Temple and Lehmann bounds for a charge with two screening lengths in the d wave

In the continuum in three dimensions, H = −½∇² + V(r) in atomic units, with V(r) = −(12e^(−r) + 2e^(−10r))/r. Bound the lowest level E with ℓ = 2, using N-term polynomials in r times r³ e^(−3r) or in r² times r³ e^(−0.9r²) as reduced radial functions. Errors are relative to the binding energy.

Bounds are rounded outwards (lower ones down, upper ones up). Errors and the gap come from the printed numbers.

Temple's bound, E ≥ ⟨H⟩ − σ²/(ρ − ⟨H⟩) with σ² = ⟨H²⟩ − ⟨H⟩², follows from (H − E)(H − ρ) ≥ 0. It needs a ρ above ⟨H⟩ and no higher than the rest of this sector's spectrum. Bargmann's limit on the number of levels, ∫ r max(−V, 0) dr/2.5 ≈ 4.880, doesn't exclude a second one, but a validated node count does, so ρ = 0. For reference, node counting gives −0.3186107 < E < −0.3186106. The tables give the N-term Ritz upper bound, that state's variance and Temple bound, and Lehmann's lower bound. Brackets give errors from the middle of the node count's interval.

For u = r³ e^(−3r), Hu/u = 9/r − 4.5 − 12e^(−r)/r − 2e^(−10r)/r. ⟨1/r⟩ = 1, ⟨e^(−r)/r⟩ = 46656/117649 ≈ 0.39656946 and ⟨e^(−10r)/r⟩ = 729/262144 ≈ 0.0027809143, so ⟨H⟩ ≈ −0.264395. The square is 81/r² − 81/r + 20.25 − 216e^(−r)/r² + 108e^(−r)/r + 144e^(−2r)/r² − 36e^(−10r)/r² + 18e^(−10r)/r + 48e^(−11r)/r² + 4e^(−20r)/r², so ⟨H²⟩ ≈ 97.20000 − 81.00000 + 20.25000 − 119.92260 + 42.82950 + 41.00625 − 0.32036 + 0.05006 + 0.31545 + 0.00314 ≈ 0.4114 and σ² ≈ 0.3415. Temple subtracts 0.3415/0.2644 ≈ 1.292.
With u normalized and ru added, the matrices of 1, H and H² are S ≈ [[1, 1.16667], [1.16667, 1.55556]], H ≈ [[−0.264395, −0.331086], [−0.331086, −0.0799126]] and G ≈ [[0.411437, 0.665256], [0.665256, 1.91409]]. From the unrounded entries, Ritz's equation is λ² − 1.44689λ − 0.455088 ≈ 0. Lehmann's bound, the best Temple bound in the span, is the root below ρ of det(G − ρH − λ(H − ρS)), here λ² − 1.11248λ − 3.89835 ≈ 0.
N | Ritz | its σ² | its Temple bound | Lehmann
1 | −0.264 (17%) | 0.342 | −1.56 (390%) | −1.56 (390%)
2 | −0.265 (17%) | 0.366 | −1.65 (418%) | −1.50 (371%)
3 | −0.3153 (1.0%) | 0.0271 | −0.402 (26%) | −0.398 (25%)
4 | −0.3157 (0.91%) | 0.0400 | −0.443 (39%) | −0.376 (18%)
6 | −0.31839 (0.069%) | 0.00600 | −0.338 (6.1%) | −0.3258 (2.3%)
8 | −0.318586 (0.0077%) | 0.00132 | −0.3228 (1.3%) | −0.3202 (0.50%)
At N = 8 (70 ms), the Ritz state's innermost 1% of probability carries 88% of σ², and its outermost 1% carries 1%.

For u = r³ e^(−0.9r²), Hu/u = 6.3 − 1.62r² − 12e^(−r)/r − 2e^(−10r)/r. ⟨r²⟩ = 35/18 ≈ 1.9444444, ⟨e^(−r)/r⟩ ≈ 0.24940725 and ⟨e^(−10r)/r⟩ ≈ 0.00030604520, so ⟨H⟩ ≈ 0.156501. The square is 39.69 − 20.412r² + 2.6244r⁴ − 151.2e^(−r)/r + 38.88r e^(−r) + 144e^(−2r)/r² − 25.2e^(−10r)/r + 6.48r e^(−10r) + 48e^(−11r)/r² + 4e^(−20r)/r², so ⟨H²⟩ ≈ 39.69000 − 39.69000 + 12.75750 − 37.71038 + 13.16242 + 14.00423 − 0.00771 + 0.00056 + 0.02302 + 0.00012 ≈ 2.2298 and σ² ≈ 2.205. As ⟨H⟩ isn't below ρ, there is no lower bound yet.
Adding r²u gives S ≈ [[1, 1.94444], [1.94444, 4.86111]], H ≈ [[0.156501, 0.31235], [0.31235, 2.91003]] and G ≈ [[2.22977, 2.72615], [2.72615, 12.4388]]. From the unrounded entries, Ritz's equation is λ² − 2.27365λ + 0.331277 ≈ 0.
N | Ritz | its σ² | its Temple bound | Lehmann
1 | 0.157 (149%) | 2.21 | none | none
2 | 0.157 (149%) | 2.22 | none | none
3 | −0.1108 (65%) | 1.78 | −16.2 (4980%) | −14.4 (4420%)
4 | −0.1179 (63%) | 1.89 | −16.2 (4980%) | −14.2 (4360%)
6 | −0.207 (35%) | 1.72 | −8.52 (2570%) | −6.30 (1880%)
8 | −0.249 (22%) | 1.554 | −6.49 (1940%) | −4.41 (1280%)
At N = 8 (2.1 s), the Ritz state's innermost 1% of probability carries 66% of σ², and its outermost 1% carries 2%.

With ρ = 0, the tables give at best −0.3202 ≤ E ≤ −0.318586, a gap of 0.51%.